Three-spin clusters in a Heisenberg magnet on an infinite decorated chain of four sites per cell

Site i has spin sᵢ and spin vector Sᵢ (ħ = 1). H is the sum of h over all shifts of the site numbers by multiples of 4. Enclose the ground-state energy per cell, e₀, for
  (a) h = 3S₁·S₂ + 3S₁·S₃ + S₁·S₅ + 2S₂·S₄ + S₃·S₅ + 2S₃·S₆ + 3S₃·S₈, with all spins 1/2
  (b) h = 3S₁·S₂ + 2S₁·S₃ + 2S₁·S₅ + S₂·S₄ + S₃·S₅ + 2S₃·S₆ + 3S₃·S₈, with all spins 1/2
  (c) h = 3S₁·S₂ + 3S₁·S₃ + 2S₁·S₅ + 3S₂·S₄ + 3S₃·S₅ + 2S₃·S₆ + 4S₃·S₈, with all spins 1/2
  (d) h = 4S₁·S₂ + 4S₁·S₃ + 4S₁·S₅ + 4S₂·S₄ + 4S₃·S₅ + 2S₃·S₆ + 3S₃·S₈, with all spins 1/2

Bounds are rounded outwards (lower ones down, upper ones up). Percentages come from the rounded numbers as printed.

(a) Giving each term its own lowest eigenvalue, e₀ ≥ −45/4. On the doublets of three spins ½, the swaps 2Sᵢ·Sⱼ + ½ act as reflections in mirrors 60° apart. So a cluster with couplings u, v, w has the levels −(u + v + w)/4 ± R/2, with R² = u² + v² + w² − uv − uw − vw, and a quartet at (u + v + w)/4. Translates of a term count as the same term. Split h into these parts:
  3S₁·S₂ + (3/2)S₁·S₃ has R² = 9 + 9/4 − 9/2 = 27/4, minimum −9/8 − 3√3/4
  S₁·S₃ + S₁·S₅ + S₃·S₅ has R² = 1 + 1 + 1 − 1 − 1 − 1 = 0, minimum −3/4
  (1/2)S₁·S₃ + S₃·S₈ has R² = 1/4 + 1 − 1/2 = 3/4, minimum −3/8 − √3/4
  2S₃·S₆ + 2S₃·S₈ + 2S₆·S₈ has R² = 4 + 4 + 4 − 4 − 4 − 4 = 0, minimum −3/2
The shared terms add up: 3/2 + 1 + 1/2 = 3 for S₁·S₃; 1 + 2 = 3 for S₃·S₈. So e₀ ≥ −15/4 − √3 ≥ −5.4821.

For an upper bound, take the state, repeated every four sites, with
  the singlets S₁·S₂ = S₃·S₈ = −3/4
A bond between separate factors of the state gives ⟨Sᵢᶻ⟩⟨Sⱼᶻ⟩. This gives ⟨h⟩ = 3·(−3/4) + 3·(−3/4) = −9/2 = −4.5.

Hence −5.4821 ≤ e₀ ≤ −4.5, a gap of 22% of the trial energy's depth below the spectrum's mean (at 0). A ring of 12 sites gives −4.915 (uncertified).

(b) Term by term, e₀ ≥ −21/2. Split h into these parts:
  2S₁·S₂ + 2S₁·S₅ has R² = 4 + 4 − 4 = 4, minimum −2
  2S₁·S₃ + 2S₃·S₈ has R² = 4, minimum −2
  S₃·S₅ + S₃·S₆ + S₅·S₆ has R² = 0, minimum −3/4
  S₃·S₆ + S₃·S₈ + S₆·S₈ has R² = 0, minimum −3/4
Here 2 + 1 = 3 for S₁·S₂, S₃·S₈; 1 + 1 = 2 for S₃·S₆. So e₀ ≥ −11/2 = −5.5.

For an upper bound, take the state, repeated every four sites, with
  the singlets S₁·S₂ = S₃·S₈ = −3/4
This gives ⟨h⟩ = 3·(−3/4) + 3·(−3/4) = −9/2 = −4.5.

Hence −5.5 ≤ e₀ ≤ −4.5, a gap of 22% of the trial energy's depth below the spectrum's mean (at 0). A ring of 12 sites gives −4.770.

(c) Term by term, e₀ ≥ −15. Split h into these parts:
  (3/2)S₁·S₂ + S₁·S₃ has R² = 9/4 + 1 − 3/2 = 7/4, minimum −5/8 − √7/4
  (3/2)S₁·S₂ + S₂·S₄ has R² = 7/4, minimum −5/8 − √7/4
  2S₁·S₃ + 2S₁·S₅ + 2S₃·S₅ has R² = 4 + 4 + 4 − 4 − 4 − 4 = 0, minimum −3/2
  S₃·S₅ + 2S₃·S₈ has R² = 1 + 4 − 2 = 3, minimum −3/4 − √3/2
  2S₃·S₆ + 2S₃·S₈ + 2S₆·S₈ has R² = 0, minimum −3/2
Here 3/2 + 3/2 = 3 for S₁·S₂; 1 + 2 = 3 for S₁·S₃, S₂·S₄; 2 + 1 = 3 for S₃·S₅; 2 + 2 = 4 for S₃·S₈. So e₀ ≥ −5 − √3/2 − √7/2 ≥ −7.1890.

For an upper bound, take the state, repeated every four sites, with
  S₅ + S₈ (spin 1) and S₃ + S₆ (spin 1) coupled to spin 0, with scalar product −2
In a group of sites at its largest spin p, Sᵢ acts as sᵢ/p times the group's spin, and an inner bond gives sᵢsⱼ. This gives ⟨h⟩ = 3·(−1/2) + 3·(−1/2) + 3·(−1/2) + 2·(1/4) + 4·(−1/2) = −6.

Hence −7.1890 ≤ e₀ ≤ −6, a gap of 20% of the trial energy's depth below the spectrum's mean (at 0). A ring of 12 sites gives −6.213.

(d) Term by term, e₀ ≥ −75/4. Split h into these parts:
  (11/3)S₁·S₂ + (11/6)S₂·S₄ has R² = 121/9 + 121/36 − 121/18 = 121/12, minimum −11/8 − 11√3/12
  (1/3)S₁·S₂ + (1/6)S₁·S₅ has R² = 1/9 + 1/36 − 1/18 = 1/12, minimum −1/8 − √3/12
  (23/6)S₁·S₃ + (23/6)S₁·S₅ + (23/6)S₃·S₅ has R² = 529/36 + 529/36 + 529/36 − 529/36 − 529/36 − 529/36 = 0, minimum −23/8
  (1/6)S₁·S₃ + (1/3)S₃·S₈ has R² = 1/36 + 1/9 − 1/18 = 1/12, minimum −1/8 − √3/12
  (1/6)S₃·S₅ + (1/3)S₃·S₈ has R² = 1/12, minimum −1/8 − √3/12
  2S₃·S₆ + (7/3)S₃·S₈ + (13/6)S₆·S₈ has R² = 4 + 49/9 + 169/36 − 14/3 − 13/3 − 91/18 = 1/12, minimum −13/8 − √3/12
Here 11/3 + 1/3 = 4 for S₁·S₂; 11/6 + 13/6 = 4 for S₂·S₄; 1/6 + 23/6 = 4 for S₁·S₅; 23/6 + 1/6 = 4 for S₁·S₃, S₃·S₅; 1/3 + 1/3 + 7/3 = 3 for S₃·S₈. So e₀ ≥ −25/4 − 5√3/4 ≥ −8.4151.

For an upper bound, take the state, repeated every four sites, with
  S₅ + S₈ (spin 1) and S₃ + S₆ (spin 1) coupled to spin 0, with scalar product −2
This gives ⟨h⟩ = 4·(−1/2) + 4·(−1/2) + 4·(−1/2) + 2·(1/4) + 3·(−1/2) = −7.

Hence −8.4151 ≤ e₀ ≤ −7, a gap of 20% of the trial energy's depth below the spectrum's mean (at 0). A ring of 12 sites gives −7.213.